Klein–Gordon levels of a spinless particle in the sech well, from both sides

In the continuum in two dimensions (ħ = c = 1, unit mass), (E − V)²ψ = (1 − ∇²)ψ with V = −2.2 sech(0.4r). Bound the lowest positive E for |m| = 3 and |m| = 4. Errors are relative to the binding energy 1 − E.

Bounds are rounded outwards (lower ones down, upper ones up). Errors come from the printed numbers.

In each sector, and for any φ(r), completing a square gives 1 − ∇² ≥ M = 1 + φ′ + (2|m| + 1)φ/r − φ². A solution needs (E − V)² ≥ M somewhere, and V ≤ 0, so E ≥ inf L with L = V + √M. From above, a trial energy E < 1 is at or above the level once ⟨(E − V)²⟩ ≥ 1 + ⟨p²⟩ in some state, so any reduced radial function u gives E ≤ ⟨V⟩ + √(1 + ⟨p²⟩ − ⟨V²⟩ + ⟨V⟩²). From a simple start, and with coefficients from convex optimization, each step adds the term that does best and can be rounded and proved in interval arithmetic, with near ties going to the shorter formula. A few of the others, picked by rank, are compared with it, using unrounded and uncertified optima. The tables give L at a few radii, the lower bound's error, and the time to round and prove it. Errors are measured from the middle of a validated node count's interval.

Take |m| = 3.
1. With φ = 0.97, M = 6.79/r + 0.0591 and L ≥ 0.213, tightest at r ≈ 2.1.
2. Adding r e^(−0.2r) removes 89% of the error. That gain would be about as large with r/(25 + r²) and 34% with 1/(0.5 + r). With φ = 0.2 + 0.691r e^(−0.2r), M = 1.4/r + 0.96 + 5.528e^(−0.2r) − 0.4146r e^(−0.2r) − 0.477481r²e^(−0.4r) and L ≥ 0.342, tightest at r ≈ 2.1.
3. Adding e^(−0.1r) removes 76% of the error. That gain would be 99.5% as large with r/√(100 + r²) and 60% with r e^(−2r). With φ = −0.8 + 0.955r e^(−0.2r) + 0.802e^(−0.1r), M = −5.6/r + 0.36 + 5.614e^(−0.1r)/r + 1.203e^(−0.1r) + 6.996796e^(−0.2r) + 1.337r e^(−0.2r) − 1.53182r e^(−0.3r) − 0.912025r²e^(−0.4r) and L ≥ 0.3545, tightest at r ≈ 2.3 and 4.5.
4. Adding r/(1 + r²) removes 45% of the error. That gain would be 82% as large with r e^(−2r) and 11% with e^(−r). With φ = −0.8 + 0.75r e^(−0.2r) + 1.88e^(−0.1r) − 1.55r/(1 + r²), φ′ + 7φ/r = −5.6/r + (6 − 0.15r)e^(−0.2r) + 0.188(70/r − 1)e^(−0.1r) − 3.1(4 + 3r²)/(1 + r²)² and L ≥ 0.3563, tightest at r ≈ 1.9 and 3.8.
A node count gives 0.358536 < E < 0.358537.
step | L(1) | L(1.9) | L(2.7) | L(3.6) | L(5) | error | time
1 | 0.582 | 0.218 | 0.265 | 0.408 | 0.606 | 23% | 30 ms
2 | 0.460 | 0.344 | 0.353 | 0.372 | 0.362 | 2.6% | 50 ms
3 | 0.4155 | 0.3578 | 0.3558 | 0.3572 | 0.3582 | 0.63% | 0.2 s
4 | 0.4051 | 0.3563 | 0.3572 | 0.3566 | 0.3692 | 0.35% | 0.2 s
u = r^(7/2) e^(−1.3r) has ⟨p²⟩ = 1.69, ⟨V⟩ ≈ −1.22532 and ⟨V²⟩ ≈ 1.65125, so the root is about 1.59379 and E ≤ 0.3685 (1.6%). u = r^(7/2) e^(−1.62√(r² + 4)) has ⟨p²⟩ ≈ 1.719358, ⟨V⟩ ≈ −1.254148 and ⟨V²⟩ ≈ 1.690884, so the root is about 1.612874 and E ≤ 0.35873 (0.030%). The Schrödinger level, near 0.5468 with its rest mass, is too high by about 29%.

Take |m| = 4.
1. With φ = 0.9, M = 8.1/r + 0.19 and L ≥ 0.41, tightest at r ≈ 2.2.
2. Adding r e^(−0.2r) removes 93% of the error. That gain would be 99% as large with r/(25 + r²). With φ = 0.4 + 0.583r e^(−0.2r), M = 3.6/r + 0.84 + 5.83e^(−0.2r) − 0.583r e^(−0.2r) − 0.339889r²e^(−0.4r) and L ≥ 0.611, tightest at r ≈ 2.5 and 7.1.
3. Adding r/(100 + r²) removes 80% of the error. That gain would be 99% as large with r e^(−0.1r). The constant drops out. With φ = r e^(−0.2r) − 9.77r/(100 + r²), M = 1 + 10e^(−0.2r) − 0.2r e^(−0.2r) − r²e^(−0.4r) − 97.7/(100 + r²) + 19.54r²e^(−0.2r)/(100 + r²) − 75.9129r²/(100 + r²)² and L ≥ 0.6229, tightest at r ≈ 2.7 and 4.5.
A node count gives 0.625823 < E < 0.625824.
step | L(2) | L(2.4) | L(3.2) | L(4.3) | L(6) | error | time
1 | 0.414 | 0.419 | 0.514 | 0.677 | 0.845 | 58% | 20 ms
2 | 0.626 | 0.612 | 0.622 | 0.636 | 0.620 | 4.0% | 50 ms
3 | 0.6297 | 0.6238 | 0.6237 | 0.6231 | 0.6416 | 0.78% | 90 ms
u = r^(9/2) e^(−1.4r) has ⟨p²⟩ = 1.96, ⟨V⟩ ≈ −1.04989 and ⟨V²⟩ ≈ 1.23759, so the root is about 1.68068 and E ≤ 0.6308 (1.3%). u = r^5.65 e^(−1.74r) has ⟨p²⟩ ≈ 1.932732, ⟨V⟩ ≈ −1.053054 and ⟨V²⟩ ≈ 1.221991, so the root is about 1.679185 and E ≤ 0.62614 (0.085%).

Without the node counts, the best bounds above put the step from one of these levels to the next between 0.2641 and 0.2699.